Raising a lower bound for paired electrons, a few operators at a time: the π electrons of chlorobenzene with its C5–H10 bond stretched to 1.90 Å

Chlorobenzene (C₆H₅Cl, SMILES Clc1ccccc1, with its heavy atoms numbered from the left), with its C5–H10 bond stretched from 1.08 to 1.90 Å. Bond lengths in Å: C2–C3, C4–C5, C5–C6, C2–C7 1.38; C3–C4, C6–C7 1.39. We keep 8 electrons in 7 localized RHF/6-31G orbitals, and freeze the other 50. Filled in the mean field: 1 = p(Cl), 2 = π(C3–C2–C7), 3 = π(C3–C4–C5), 4 = π(C5–C6–C7). Empty: 5 = π*(C3–C2–C7), 6 = π*(C3–C4–C5), 7 = π*(C5–C6–C7).

We keep only the states in which every orbital is empty or holds a pair (seniority zero), so that each orbital is a pseudospin. Let b_p remove the pair from orbital p, and n_p = b_p†b_p. Operators on different orbitals commute, b_p b_p = 0 and b_p b_p† = 1 − n_p. Then H = Σ ε_p n_p + Σ_(p<q) [V_pq n_p n_q + K_pq (b_p†b_q + b_q†b_p)], where ε is the energy of a pair, V the repulsion of two pairs and K the exchange integral. It is defined by these rounded values, in millihartree, and any others are zero.
ε1 = −3508, ε2 = −4129, ε3 = −3739, ε4 = −3739, ε5 = −3384, ε6 = −3016, ε7 = −3016
V12 = 903, V13 = 570, V14 = 570, V15 = 919, V16 = 577, V17 = 577, V23 = 973, V24 = 973, V25 = 1423, V26 = 991, V27 = 991, V34 = 966, V35 = 987, V36 = 1416, V37 = 988, V45 = 987, V46 = 988, V47 = 1416, V56 = 1012, V57 = 1012, V67 = 1018
K12 = 3, K13 = 1, K14 = 1, K15 = 11, K16 = 1, K17 = 1, K23 = 30, K24 = 30, K25 = 99, K26 = 31, K27 = 31, K34 = 31, K35 = 33, K36 = 98, K37 = 33, K45 = 33, K46 = 33, K47 = 98, K56 = 36, K57 = 36, K67 = 35

E₀ is the lowest energy of this H for 4 pairs. Leaving out states can only raise the energy, so a lower bound for this H is not one for the whole active space. ⟨H⟩ is linear in the moments, the expectation values of normal-ordered products. As H is real, we can take the state to be real, so that a product and its adjoint have the same moment. Minimizing ⟨H⟩ over all values of the moments that meet a chosen set of necessary conditions is a semidefinite program, and gives a lower bound (the moment or sum-of-squares hierarchy, or bootstrap).

The conditions that we impose are:
- Products of occupations have the moments of some probability distribution over determinants with 4 pairs. Any other moment has the box bounds ±0.5.
- The square O†O has ⟨O†O⟩ ≥ 0 for every real combination O of the operators in a chosen basis, so that their moment matrix ⟨A†B⟩ is positive semidefinite. The basis can hold products of b, b† and n on up to two orbitals. The matrix has a block for each change in the number of pairs: b (with nb), b† (with nb†), b†b (with 1, n and nn), bb and b†b†. A moment enters the program when it first appears in H or in a condition, so a larger basis can bring new unknowns. So we test a candidate on the known part of its matrix, leaving out the operators whose products with it are new moments.

This H is small enough to diagonalize, so we do that first. To make a trial state, we take the main kets of the exact lowest state, and optimize and round their amplitudes. This trial state, which we don't normalize, gives an upper bound. Its kets list the orbitals that hold a pair.
ψ = 50|1 2 3 4⟩ − 6|1 3 4 5⟩ − 6|1 2 4 6⟩ − 6|1 2 3 7⟩ − |1 2 3 5⟩ − |1 2 4 5⟩ − |1 2 3 6⟩ − |1 3 4 6⟩ + |1 4 5 6⟩ − |1 2 4 7⟩ − |1 3 4 7⟩ + |1 3 5 7⟩ + |1 2 6 7⟩
Its energy is U ≈ −10199.343, and its correlation energy, counted from its first ket, is 39. The orbitals hold 2.00, 1.97, 1.97, 1.97, 0.03, 0.03 and 0.03 electrons. By the gap we mean U minus the lower bound, and by a gain or loss a rise or fall of the lower bound. We also use E₀ to judge our progress and decide when to stop.

We start with an empty basis. The bound is then −10865.

At each step we look for single operators or small groups that would rule out the current minimizer, and shortlist them, mainly by cheap estimates that use ψ. We try each candidate by solving again, and keep the one that raises the bound most per operator. Those that we show or work through are picked afterwards: the winner, and a sample that favours large gains and violations. Choices are made before rounding, and ties or very near ties are broken arbitrarily. Gains, losses and computed bounds follow from the rounded gaps, so a very small gain or loss shows as zero. Moments, matrix entries, weights and other diagnostics are each rounded from unrounded values, so they can disagree in the last digits, or show as zero when small. Numbers are computed in floating point unless they are called proved. Proved bounds are rounded outwards, and the windows between them come from the printed numbers, as do percentages. By the minimizer we mean the optimal moments, taken near their analytic centre if they aren't unique.

The dual solution is a certificate: it writes ⟨H⟩ as the bound plus nonnegative terms, such as weighted squares. A term's slack is its value in ψ, so the slacks add up to the gap and show where the bound, or ψ, falls short. In a tight certificate, an operator's square can therefore have a large weight only if the operator nearly annihilates ψ. A certificate's split into squares isn't unique, so squares that we quote in different places can come from different splits.

Step 1. The gap is 666. We try 15 candidates, and show 13.
Terms with most slack, taking at most one from each block: 198(0.5 + ⟨b2†b5⟩) has 75; 196(0.5 + ⟨b3†b6⟩) has 75; 196(0.5 + ⟨b4†b7⟩) has 75.
(a) The minimizer has ⟨b5†b6⟩ = −0.5 (0.00 in ψ; coefficient 72 in ⟨H⟩, counting every term with this moment), ⟨b3†b5⟩ = −0.5 (−0.02 in ψ; coefficient 66 in ⟨H⟩), ⟨b3†b6⟩ = −0.5 (−0.12 in ψ; coefficient 196 in ⟨H⟩), ⟨n3⟩ = 1, ⟨n5⟩ = 0 and ⟨n6⟩ = 0. For O = b5 + b6 + 0.6 b3,
⟨O†O⟩ = ⟨n5⟩ + ⟨n6⟩ + 0.36⟨n3⟩ + 2⟨b5†b6⟩ + 1.2⟨b3†b5⟩ + 1.2⟨b3†b6⟩ = 0.00 + 0.00 + 0.36 − 1.00 − 0.60 − 0.60 = −1.84, against 0.23 in ψ.
Adding b3, b5 and b6 would constrain ⟨b3†b6⟩, ⟨b5†b6⟩ and ⟨b3†b5⟩, whose box-bound terms have slack 75 + 36 + 32 = 143. They gain 154.
(b) The minimizer has ⟨b2†b4⟩ = −0.5 (0.00 in ψ; coefficient 60 in ⟨H⟩), ⟨b1†b2⟩ = −0.5 (0.00 in ψ; coefficient 6 in ⟨H⟩), ⟨b1†b4⟩ = −0.5 (0.00 in ψ; coefficient 2 in ⟨H⟩), ⟨n1⟩ = 1, ⟨n2⟩ = 1 and ⟨n4⟩ = 1. For O = b1† + b2† + b4†,
⟨O†O⟩ = [1 − ⟨n1⟩] + [1 − ⟨n2⟩] + [1 − ⟨n4⟩] + 2⟨b1†b2⟩ + 2⟨b1†b4⟩ + 2⟨b2†b4⟩ = 0.00 + 0.00 + 0.00 − 1.00 − 1.00 − 1.00 = −3.00, against 0.04 in ψ.
Adding b1†, b2† and b4† would constrain ⟨b2†b4⟩, ⟨b1†b2⟩ and ⟨b1†b4⟩, whose box-bound terms have slack 30 + 3 + 1 = 34. They gain 34.
(c) The minimizer has ⟨b2†b5⟩ = −0.5 (−0.12 in ψ; coefficient 198 in ⟨H⟩) and ⟨n2n5⟩ = 0. For O = b2†b5 + 0.4 n2,
⟨O†O⟩ = [⟨n5⟩ − ⟨n2n5⟩] + 0.16⟨n2⟩ + 0.8⟨b2†b5⟩ = 0.00 + 0.16 − 0.40 = −0.24, against 0.077 in ψ.
Adding n2 and b2†b5 would constrain ⟨b2†b5⟩, whose box-bound term has slack 75. They gain 87.
Gains from other candidates: b2 and b5 → 87; b2, b5 and b6 → 153; b2, b5 and b7 → 153; b3, b6 and b7 → 153; b4, b5 and b7 → 154; b4, b6 and b7 → 153; b1†, b2† and b3† → 34; b1†, b3† and b4† → 33; b3†, b4† and b6† → 149; b3†, b4† and b7† → 149.
We keep b3, b5 and b6. To see why b6 and b3 go together, note that b6|1 2 4 6⟩ = b3|1 2 3 4⟩. These kets have amplitudes −6 and 50 in ψ, so they cancel in b6 + 0.12 b3. Its square averages to 0.00085 in ψ, against 0.015 for b6 alone. The new certificate has b3 in the square of b6 + 0.34 b5 + 0.14 b3, with weight 723, and its cross terms with b3 supply all of the coefficient 196 of ⟨b3†b6⟩ in ⟨H⟩.

In tables, O combines the new operators, and perhaps some already in the basis, so that its square has a negative average at the minimizer.

Step 2. The gap is 512. We try 13 candidates, and show 7.
The off-diagonal moments that lower the minimizer's energy most, relative to ψ, are ⟨b2†b5⟩ = −0.5 (−0.12 in ψ; coefficient 198 in ⟨H⟩), ⟨b4†b7⟩ = −0.5 (−0.12 in ψ; coefficient 196 in ⟨H⟩), ⟨b5†b7⟩ = −0.5 (0.00 in ψ; coefficient 72 in ⟨H⟩) and ⟨b6†b7⟩ = −0.5 (0.00 in ψ; coefficient 70 in ⟨H⟩).
The minimizer has ⟨b5†b7⟩ = −0.5 (0.00 in ψ; coefficient 72 in ⟨H⟩), ⟨n5⟩ = 0.00 and ⟨n7⟩ = 0. For O = b5 + b7,
⟨O†O⟩ = ⟨n5⟩ + ⟨n7⟩ + 2⟨b5†b7⟩ = 0.00 + 0.00 − 1.00 = −1.00, against 0.04 in ψ.
Adding b7 would constrain ⟨b5†b7⟩, ⟨b6†b7⟩ and ⟨b3†b7⟩, whose box-bound terms have slack 36 + 35 + 32 = 103. It gains 103.
Other candidates:
add | O | ⟨O†O⟩ | in ψ | gain
b1, b7 | b5 + b7 + 0.6 b1 | −1.8 | 0.40 | 116
b2 | b5 + b6 + 0.7 b2 | −0.89 | 0.33 | 124
b2, b4, b7 | b5 + b7 + 0.6 b2 + 0.6 b4 | −3.0 | 0.42 | 425
b2, b7 | b5 + b7 + 0.6 b2 | −1.8 | 0.23 | 258
b2†, b4†, b5† | b2† + b4† + 0.6 b5† | −1.8 | 0.23 | 139
b2†, b4†, b7† | b2† + b4† + 0.6 b7† | −1.8 | 0.23 | 137
We keep b2, b4 and b7.

Step 3. The gap is 86.5. We try 20 candidates.
Off the diagonal, the energy is lowered most by ⟨b3†b4⟩ = −0.5 (0.00 in ψ; coefficient 62 in ⟨H⟩), ⟨b2†b3⟩ = −0.49 (0.00 in ψ; coefficient 60 in ⟨H⟩), ⟨b2†b4⟩ = −0.49 (0.00 in ψ; coefficient 60 in ⟨H⟩) and ⟨b1†b5⟩ = −0.5 (0.00 in ψ; coefficient 22 in ⟨H⟩).
As a check, we then solve for each operator not yet in block b, with these gains: b1 → 16.7; n1b2 → 0.0; n1b3 → 0.0; n1b4 → 0.0; n1b5 → 0.0; n1b6 → 0.0; n1b7 → 0.0; n2b1 → 0.0; n2b3 → 17.3; n2b4 → 17.3; n2b5 → 0.0; n2b6 → 0.0; n2b7 → 0.0; n3b1 → 0.0; n3b2 → 17.3; n3b4 → 17.8; n3b5 → 0.0; n3b6 → 0.0; n3b7 → 0.0; n4b1 → 0.0; n4b2 → 17.3; n4b3 → 17.8; n4b5 → 0.0; n4b6 → 0.0; n4b7 → 0.0; n5b1 → 0.0; n5b2 → 0.0; n5b3 → 0.0; n5b4 → 0.0; n5b6 → 0.0; n5b7 → 0.0; n6b1 → 0.0; n6b2 → 0.0; n6b3 → 0.0; n6b4 → 0.0; n6b5 → 0.0; n6b7 → 0.0; n7b1 → 0.0; n7b2 → 0.0; n7b3 → 0.0; n7b4 → 0.0; n7b5 → 0.0; n7b6 → 0.0.
The best of these is also the best of our candidates. We keep n3b4. Note that n3b4|1 2 3 4⟩ = b4|1 2 3 4⟩. So this ket of ψ is annihilated by n3b4 − b4. Its square averages to 0.015 in ψ, against 1.0 for n3b4 alone. The new certificate has n3b4 in the square of b4 − 0.95 n3b4 + 0.16 b3 + 0.11 b2, with weight 139.

Step 4. The gap is 68.7. We try 22 candidates, and show 7.
Terms with most slack: 38(0.5 + ⟨b2†b3⟩) has 19; 28(0.5 + ⟨n3b2†b4⟩) has 14; 22(0.5 + ⟨b1†b5⟩) has 11.
The minimizer has ⟨b2†b4⟩ = −0.5 (0.00 in ψ; coefficient 60 in ⟨H⟩), ⟨n2⟩ = 0.99, ⟨n4⟩ = 0.99 and ⟨n2n4⟩ = 0.98. For O = b4 − 0.9 n2b4 + 0.5 b2,
⟨O†O⟩ = ⟨n4⟩ + 0.81⟨n2n4⟩ + 0.25⟨n2⟩ − 1.8⟨n2n4⟩ + ⟨b2†b4⟩ = 0.99 + 0.79 + 0.25 − 1.76 − 0.50 = −0.23, against 0.28 in ψ.
Adding n2b4 would bring in 4 new moments. It gains 15.8.
Other candidates:
add | O | ⟨O†O⟩ | in ψ | gain
1, b2†b3, b4†b3 | b2†b3 + 0.9 b4†b3 + 0.4 | −1.2 | 0.20 | 34.5
b1 | b5 + b7 + 0.7 b1 | −0.89 | 0.53 | 16.0
n2b3 | b3 − 0.9 n2b3 + 0.5 b2 | −0.23 | 0.28 | 15.8
n3b2 | b2 − 0.9 n3b2 + 0.5 b3 | −0.23 | 0.28 | 14.7
n4b2 | b2 − 0.9 n4b2 + 0.5 n3b4 | −0.24 | 0.27 | 15.8
b1†, b2†, b4† | b1† + b2† + b4† | −3.0 | 0.04 | 23.9
We keep b1.

Step 5. The gap is 52.7. We try 30 candidates, and show 12.
(a) The minimizer has ⟨b2†b4⟩ = −0.5 (0.00 in ψ; coefficient 60 in ⟨H⟩), ⟨n2⟩ = 0.99, ⟨n4⟩ = 0.99 and ⟨n2n4⟩ = 0.98. For O = b4 − 0.9 n2b4 + 0.5 b2,
⟨O†O⟩ = ⟨n4⟩ + 0.81⟨n2n4⟩ + 0.25⟨n2⟩ − 1.8⟨n2n4⟩ + ⟨b2†b4⟩ = 0.99 + 0.79 + 0.25 − 1.76 − 0.50 = −0.23, against 0.28 in ψ.
Adding n2b4 would bring in 5 new moments. It gains 15.8.
(b) The minimizer has ⟨n3b2†b4⟩ = −0.5 (0.00 in ψ; coefficient 0 in ⟨H⟩), ⟨n3⟩ = 0.98, ⟨n2n3⟩ = 0.98 and ⟨n3n4⟩ = 0.97. For O = b2†b3 + b4†b3,
⟨O†O⟩ = [⟨n3⟩ − ⟨n2n3⟩] + [⟨n3⟩ − ⟨n3n4⟩] + 2⟨n3b2†b4⟩ = 0.00 + 0.01 − 1.00 = −0.99, against 0.04 in ψ.
Adding b2†b3 and b4†b3 would constrain ⟨n3b2†b4⟩, whose box-bound term has slack 14. They gain 19.6.
(c) The minimizer has ⟨b2†b3⟩ = −0.5 (0.00 in ψ; coefficient 60 in ⟨H⟩). For O = b2† + b3†,
⟨O†O⟩ = [1 − ⟨n2⟩] + [1 − ⟨n3⟩] + 2⟨b2†b3⟩ = 0.01 + 0.02 − 1.00 = −0.97, against 0.04 in ψ.
Adding b2† and b3† would constrain ⟨b2†b3⟩, whose box-bound term has slack 18. They gain 18.9.
Gains from other candidates: the constant, b2†b3 and b4†b3 → 34.3; n2b1 → 0.8; n2b3 → 15.8; n2b4, n3b2 and n4b2 → 35.7; n3b2 → 14.5; n4b2 → 15.6; b1†, b2† and n3b4† → 21.4; b3† and n3b2† → 18.9; n2b3† and n3b2† → 18.9.
We keep n2b4. Note that n2b4|1 2 3 4⟩ = b4|1 2 3 4⟩. So this ket of ψ is annihilated by n2b4 − b4. Its square averages to 0.015 in ψ, against 1.0 for n2b4 alone. The new certificate has n2b4 in the square of n2b4 − 0.73 b4 − 0.27 n3b4 − 0.13 b2, with weight 161.

Step 6. The gap is 36.9. We try 30 candidates, and show 10.
Terms with most slack: 38(0.5 + ⟨b2†b3⟩) has 19; the square of b4 + 0.73 b5 + 0.68 b6 − 0.46 n3b4 + … with weight 178 has 9.
(a) The minimizer has ⟨b2†b3⟩ = −0.5 (0.00 in ψ; coefficient 60 in ⟨H⟩), ⟨n2⟩ = 0.99, ⟨n3⟩ = 0.98 and ⟨n2n3⟩ = 0.97. For O = b3 − 0.9 n2b3 + 0.5 b2,
⟨O†O⟩ = ⟨n3⟩ + 0.81⟨n2n3⟩ + 0.25⟨n2⟩ − 1.8⟨n2n3⟩ + ⟨b2†b3⟩ = 0.98 + 0.79 + 0.25 − 1.75 − 0.50 = −0.23, against 0.28 in ψ.
Adding n2b3 would bring in 4 new moments. It gains 16.9.
(b) For O = b2 − 0.9 n3b2 + 0.5 b3,
⟨O†O⟩ = ⟨n2⟩ + 0.81⟨n2n3⟩ + 0.25⟨n3⟩ − 1.8⟨n2n3⟩ + ⟨b2†b3⟩ = 0.99 + 0.79 + 0.25 − 1.75 − 0.50 = −0.22, against 0.28 in ψ.
Adding n3b2 would bring in 4 new moments. It gains 16.9.
(c) For O = n2b3† + n3b2†,
⟨O†O⟩ = [⟨n2⟩ − ⟨n2n3⟩] + [⟨n3⟩ − ⟨n2n3⟩] + 2⟨b2†b3⟩ = 0.02 + 0.01 − 1.00 = −0.97, against 0.04 in ψ.
Adding n2b3† and n3b2† would constrain ⟨b2†b3⟩, whose box-bound term has slack 19.3. They gain 18.9.
Gains from other candidates: the constant, b2†b3 and n3 → 18.9; n1b2 → 1.1; n1b4 → 0.2; n4b2 → 4.4; b1†, b2† and b3† → 20.5; b2† and n2b3† → 18.9; b3†b4† and b3†b6† → 4.0.
We keep n2b3. Note that n2b3|1 2 3 4⟩ = b3|1 2 3 4⟩. So this ket of ψ is annihilated by n2b3 − b3. Its square averages to 0.015 in ψ, against 1.0 for n2b3 alone. The new certificate has n2b3 in the square of n2b3 − 0.91 b3 − 0.63 n3b4 + 0.61 n2b4 + …, with weight 124.

Step 7. The gap is 19.95. We try 30 candidates, and show 8.
Terms with most slack: the square of b4 + 0.81 b5 + 0.74 b3 − 0.71 n2b4 + … with weight 138 has 9.
(a) The minimizer has ⟨n2b3†b4⟩ = −0.14 (0.00 in ψ; coefficient 0 in ⟨H⟩), ⟨n2⟩ = 0.98, ⟨n2n3⟩ = 0.96 and ⟨n2n4⟩ = 0.97. For O = b3†b2 + b4†b2,
⟨O†O⟩ = [⟨n2⟩ − ⟨n2n3⟩] + [⟨n2⟩ − ⟨n2n4⟩] + 2⟨n2b3†b4⟩ = 0.02 + 0.01 − 0.28 = −0.25, against 0.040 in ψ.
Adding b3†b2 and b4†b2 gains 3.87.
(b) The minimizer has ⟨n3b4†b6⟩ = −0.037 (−0.019 in ψ; coefficient 0 in ⟨H⟩), ⟨n3⟩ = 0.978, ⟨n4⟩ = 0.986, ⟨n6⟩ = 0.022, ⟨n3n4⟩ = 0.964, ⟨n3n6⟩ = 0 and ⟨b4†b6⟩ = −0.018. For O = b3†b4† − b3†b6†,
⟨O†O⟩ = [1 − ⟨n3⟩ − ⟨n4⟩ + ⟨n3n4⟩] + [1 − ⟨n3⟩ − ⟨n6⟩ + ⟨n3n6⟩] − 2[⟨b4†b6⟩ − ⟨n3b4†b6⟩] = 0.000 + 0.000 − 0.038 = −0.038, against 0.0019 in ψ.
Adding b3†b4† and b3†b6† gains 3.63.
(c) The minimizer has ⟨b3†b4⟩ = −0.13 (0.00 in ψ; coefficient 62 in ⟨H⟩). For O = b3 + b4 − 0.9 n3b4 − 0.9 n4b3,
⟨O†O⟩ = ⟨n3⟩ + ⟨n4⟩ + 1.62⟨n3n4⟩ + 2⟨b3†b4⟩ − 3.6⟨n3n4⟩ = 0.98 + 0.99 + 1.56 − 0.26 − 3.47 = −0.20, against 0.059 in ψ.
Adding n4b3 would bring in 5 new moments. It gains 3.53.
Gains from other candidates: b1†b2, b3†b2 and b4†b2 → 4.57; n1b2 → 1.17; n1b4 → 0.27; n2b1 → 0.86; n3b1 → 0.34.
We keep n4b3. Note that n4b3|1 2 3 4⟩ = b3|1 2 3 4⟩. So this ket of ψ is annihilated by n4b3 − b3. Its square averages to 0.015 in ψ, against 1.0 for n4b3 alone. The new certificate has n4b3 in the square of b3 − 0.92 n4b3 + 0.66 n2b4 − 0.52 n3b4 + …, with weight 43.

Step 8. The gap is 16.42. We try 32 candidates, and show 8.
(a) The minimizer has ⟨b1†b2⟩ = −0.5 (0.00 in ψ; coefficient 6 in ⟨H⟩), ⟨n1⟩ = 1, ⟨n2⟩ = 0.98 and ⟨n1n2⟩ = 0.98. For O = b1†b2 + 0.7 n1 − 0.5 n1n2,
⟨O†O⟩ = [⟨n2⟩ − ⟨n1n2⟩] + 0.49⟨n1⟩ + 0.25⟨n1n2⟩ + 1.4⟨b1†b2⟩ − 0.7⟨n1n2⟩ = 0.00 + 0.49 + 0.25 − 0.70 − 0.69 = −0.65, against 0.047 in ψ.
Adding n1, b1†b2 and n1n2 gains 1.08.
(b) The minimizer has ⟨b2†b3⟩ = −0.13 (0.00 in ψ; coefficient 60 in ⟨H⟩), ⟨n3⟩ = 0.98 and ⟨n2n3⟩ = 0.962. For O = b2 + b3 − 0.9 n2b3 − 0.9 n3b2,
⟨O†O⟩ = ⟨n2⟩ + ⟨n3⟩ + 1.62⟨n2n3⟩ + 2⟨b2†b3⟩ − 3.6⟨n2n3⟩ = 0.98 + 0.98 + 1.56 − 0.26 − 3.46 = −0.20, against 0.059 in ψ.
Adding n3b2 would bring in 4 new moments. It gains 3.81.
Gains from other candidates: n1b3 → 0.28; n4b1 → 0.83; n4b2 → 3.81; n4b5 → 2.42; b2†, n2b1† and n2b4† → 5.30; b2†b3† and b2†b4† → 2.13.
We keep n3b2.

Step 9. The gap is 12.61. We try 31 candidates, and show 9.
(a) The minimizer has ⟨b2†b4⟩ = −0.14 (0.00 in ψ; coefficient 60 in ⟨H⟩), ⟨n2⟩ = 0.98, ⟨n4⟩ = 0.98 and ⟨n2n4⟩ = 0.964. For O = b2 + b4 − 0.9 n2b4 − 0.9 n4b2,
⟨O†O⟩ = ⟨n2⟩ + ⟨n4⟩ + 1.62⟨n2n4⟩ + 2⟨b2†b4⟩ − 3.6⟨n2n4⟩ = 0.98 + 0.98 + 1.56 − 0.28 − 3.47 = −0.23, against 0.059 in ψ.
Adding n4b2 would bring in 4 new moments. It gains 4.71.
(b) The minimizer has ⟨n3b1†b2⟩ = −0.5 (0.00 in ψ; coefficient 0 in ⟨H⟩), ⟨n2b1†b4⟩ = −0.5 (0.00 in ψ; coefficient 0 in ⟨H⟩), ⟨n3⟩ = 0.98, ⟨n1n2⟩ = 0.98, ⟨n2n3⟩ = 0.96 and ⟨n3b2†b4⟩ = −0.14. For O = n2b1† + 0.8 n3b2† + 0.8 n2b4†,
⟨O†O⟩ = [⟨n2⟩ − ⟨n1n2⟩] + 0.64[⟨n3⟩ − ⟨n2n3⟩] + 0.64[⟨n2⟩ − ⟨n2n4⟩] + 1.6⟨n3b1†b2⟩ + 1.6⟨n2b1†b4⟩ + 1.28⟨n3b2†b4⟩ = 0.00 + 0.01 + 0.01 − 0.80 − 0.80 − 0.18 = −1.76, against 0.03 in ψ.
Adding n2b1†, n3b2† and n2b4† gains 6.16.
Gains from other candidates: b2†b3 and b4†b3 → 4.40; n1b3 → 0.37; n1b4 → 0.33; n2b1 → 0.89; n3b2† and n3b4† → 4.40; n2b4† and n4b2† → 4.71; b2†b4† and b2†b5† → 4.36.
We keep n4b2.

Step 10. The gap is 7.90. We try 31 candidates.
Terms with most slack: the square of b5 + 0.85 b6 + 0.85 b7 + 0.32 b3 + … with weight 274 has 1.6; 3.1(0.5 + ⟨b1†b2⟩) has 1.5.
Off the diagonal, the energy is lowered most by ⟨b1†b2⟩ = −0.5 (0.00 in ψ; coefficient 6 in ⟨H⟩), ⟨b3†b4⟩ = −0.018 (0.005 in ψ; coefficient 62 in ⟨H⟩), ⟨b2†b3⟩ = −0.017 (0.005 in ψ; coefficient 60 in ⟨H⟩) and ⟨b2†b4⟩ = −0.017 (0.005 in ψ; coefficient 60 in ⟨H⟩).
As a check, we then solve for each operator not yet in block b, with these gains: n1b2 → 1.53; n1b3 → 0.45; n1b4 → 0.45; n1b5 → 1.65; n1b6 → 0.65; n1b7 → 0.65; n2b1 → 1.14; n2b5 → 0.39; n2b6 → 0.09; n2b7 → 0.09; n3b1 → 0.33; n3b5 → 0.07; n3b6 → 0.64; n3b7 → 0.11; n4b1 → 0.33; n4b5 → 0.07; n4b6 → 0.11; n4b7 → 0.64; n5b1 → 0.00; n5b2 → 0.00; n5b3 → 0.08; n5b4 → 0.08; n5b6 → 0.00; n5b7 → 0.00; n6b1 → 0.00; n6b2 → 0.10; n6b3 → 0.00; n6b4 → 0.11; n6b5 → 0.00; n6b7 → 0.00; n7b1 → 0.00; n7b2 → 0.10; n7b3 → 0.11; n7b4 → 0.00; n7b5 → 0.00; n7b6 → 0.00.
The best of these is also the best of our candidates. We keep n1b5.

Step 11. The gap is 6.25. We try 31 candidates, and show 13.
(a) The minimizer has ⟨n3b4†b6⟩ = −0.035 (−0.019 in ψ; coefficient 0 in ⟨H⟩), ⟨n3b2†b6⟩ = −0.032 (−0.019 in ψ; coefficient 0 in ⟨H⟩), ⟨n3n6⟩ = 0 (0.0008 in ψ), ⟨n2n3⟩ = 0.97, ⟨n3n4⟩ = 0.96 and ⟨n3b2†b4⟩ = −0.02. For O = n3b6 + 0.04 n3b4 + 0.03 n3b2,
⟨O†O⟩ = ⟨n3n6⟩ + 0.0016⟨n3n4⟩ + 0.0009⟨n2n3⟩ + 0.08⟨n3b4†b6⟩ + 0.06⟨n3b2†b6⟩ + 0.0024⟨n3b2†b4⟩ = 0.0000 + 0.0015 + 0.0009 − 0.0028 − 0.0019 + 0.0000 = −0.0023, against 0.00053 in ψ.
Adding n3b6 would bring in 6 new moments. It gains 0.64.
(b) The minimizer has ⟨n4b3†b7⟩ = −0.035 (−0.019 in ψ; coefficient 0 in ⟨H⟩) and ⟨n4n7⟩ = 0 (0.0008 in ψ). For O = b4b7 + 0.04 b3b4,
⟨O†O⟩ = ⟨n4n7⟩ + 0.0016⟨n3n4⟩ + 0.08⟨n4b3†b7⟩ = 0.00000 + 0.00154 − 0.00280 = −0.00126, against 0.00079 in ψ.
Adding b3b4 and b4b7 gains 0.33.
(c) The minimizer has ⟨n4b2†b7⟩ = −0.032 (−0.019 in ψ; coefficient 0 in ⟨H⟩), ⟨n2n4⟩ = 0.97 and ⟨n4b2†b3⟩ = −0.02. For O = n4b7 + 0.04 n4b3 + 0.03 n4b2,
⟨O†O⟩ = ⟨n4n7⟩ + 0.0016⟨n3n4⟩ + 0.0009⟨n2n4⟩ + 0.08⟨n4b3†b7⟩ + 0.06⟨n4b2†b7⟩ + 0.0024⟨n4b2†b3⟩ = 0.0000 + 0.0015 + 0.0009 − 0.0028 − 0.0019 + 0.0000 = −0.0023, against 0.00053 in ψ.
Adding n4b7 would bring in 6 new moments. It gains 0.64.
Gains from other candidates: b1†b2, b3†b2 and b4†b2 → 0.03; b1†b4 and b3†b4 → 0.02; n1b4 → 0.02; n1b7 → 0.02; n2b5 → 0.09; n2b7 → 0.10; n5b3 → 0.03; n6b2 → 0.10; b3†, n4b1† and n3b4† → 0.03; b2b3, b3b4 and b3b6 → 0.64.
We keep n3b6. The new certificate has n3b6 in the square of n3b6 − 0.11 b6 − 0.04 b3 + 0.04 n3b4 + …, with weight 560.

Step 12. The gap is 5.61. We try 30 candidates, and show 10.
Off the diagonal, the energy is lowered most by ⟨b3†b4⟩ = −0.018 (0.005 in ψ; coefficient 62 in ⟨H⟩), ⟨b2†b4⟩ = −0.018 (0.005 in ψ; coefficient 60 in ⟨H⟩) and ⟨b3†b6⟩ = −0.126 (−0.119 in ψ; coefficient 196 in ⟨H⟩).
add | O | ⟨O†O⟩ | in ψ | gain
b1†b2, b3†b2 | b1†b2 + b3†b2 | −1.0 | 0.01 | 0.01
b1†b2, b3†b2, b4†b2 | b1†b2 + 0.7 b3†b2 + 0.7 b4†b2 | −1.4 | 0.02 | 0.02
n1b4 | b4 − 0.9 n1b4 + 0.4 b1 | −0.23 | 0.17 | 0.01
n3b1 | b1 − 0.9 n3b1 + 0.5 n4b3 | −0.23 | 0.27 | 0.01
n3b7 | b7 − n3b7 + 0.04 n4b3 | −0.0012 | 0.00079 | 0.10
n4b7 | n4b7 + 0.04 n4b3 + 0.03 n4b2 | −0.0024 | 0.00053 | 0.65
n6b4 | b6 + 0.8 n3b4 − 0.77 b4 + 0.7 n6b4 + 0.13 n4b3 | −0.0016 | 0.0023 | 0.12
n7b2 | b7 + 0.6 n4b2 − 0.57 b2 + 0.5 n7b2 + 0.13 n2b4 + 0.04 n2b3 | −0.0014 | 0.0019 | 0.09
b3†, b4†, n2b1† | n2b1† + 0.7 b3† + 0.7 b4† | −1.4 | 0.02 | 0.02
b2b4, b3b4, b4b7 | b4b7 + 0.04 b3b4 + 0.03 b2b4 | −0.0024 | 0.00053 | 0.65
We keep n4b7.

Step 13. The gap is 4.96. We try 48 candidates, and show 6.
Terms with most slack: the square of b5 + 0.34 n1b5 + 0.32 b6 + 0.32 b7 + … with weight 279 has 1.6.
Gains from some candidates: b1†b2 and b3†b2 → 0.01; n2b5 → 0.10; n3b1 → 0.01; n7b2 → 0.09; b3†, b4† and n2b1† → 0.02; n2b1† and n2b3† → 0.01.
A larger group can help where its members can't. So when progress is slow, we may also add many of a block's operators at once, and repeatedly drop those that the certificate needs least. Of the groups along the way that are small enough for one step (never over 14) and keep over 15% of the gain that the pruning starts with, we take the one that gains most per operator. Blocks that lack fewer than four operators are left out. A dash means that the operators added gain too little to be worth pruning, or that pruning left no such group. In blocks b†b and b† the pruning starts from only 40 of the missing operators.
block | missing operators | gain from all | group left by pruning | its gain | per operator
b†b | 71 | 4.66 | b1†b2, b1†b3, b1†b4, b1†b5, b2†b1, b3†b1, b3†b5, b4†b1, b4†b5 | 1.32 | 0.15
b | 33 | 2.89 | n5b2, n5b3, n7b2, n7b3, n7b4 | 1.25 | 0.25
b† | 49 | 4.66 | – | – | –
bb | 21 | 0.09 | – | – | –
b†b† | 21 | 0.80 | b1†b2†, b1†b4†, b1†b5†, b1†b6†, b2†b3†, b2†b4†, b2†b5†, b3†b4†, b3†b5†, b3†b6†, b3†b7†, b4†b5†, b4†b6†, b4†b7† | 0.72 | 0.051
We keep n5b2, n5b3, n7b2, n7b3 and n7b4.

With 21 operators added, the bound is −10203.05 and the gap is 3.71. We stop here to keep the program small.

Gains from completing one block: b†b → 3.41; b → 1.64; b† → 3.41; bb → 0.78; b†b† → 2.10.
Putting every allowed operator into the basis would leave a gap of 0.296.

The sum-of-squares certificate for the conditions that we chose, rounded to rational numbers and verified in exact arithmetic, proves E₀ ≥ −10203.06. These are some of its main squares:
weight | operator | slack
1442 | n4b7 − 0.4 b7 + 0.08 n7b4 + 0.06 b3 + … | 0.12
1353 | b5 − 0.42 n1b5 + 0.07 b2 + 0.03 b6 + … | 0.38
769 | b6 + 0.13 b3 + 0.04 b7 + 0.04 b4 + … | 0.19
536 | b7 + 0.15 b4 + 0.11 b3 − 0.09 n4b3 + … | 0.12
328 | n1b5 + 0.12 b2 + 0.05 b1 + 0.03 b4 + … | 1.15

With the trial state, we have proved −10203.06 ≤ E₀ ≤ −10199.34, a window of 3.72, or 10% of ψ's correlation energy. Our earlier diagonalization gave E₀ ≈ −10199.64, so the lower bound is off by 3.42 and the upper by 0.30.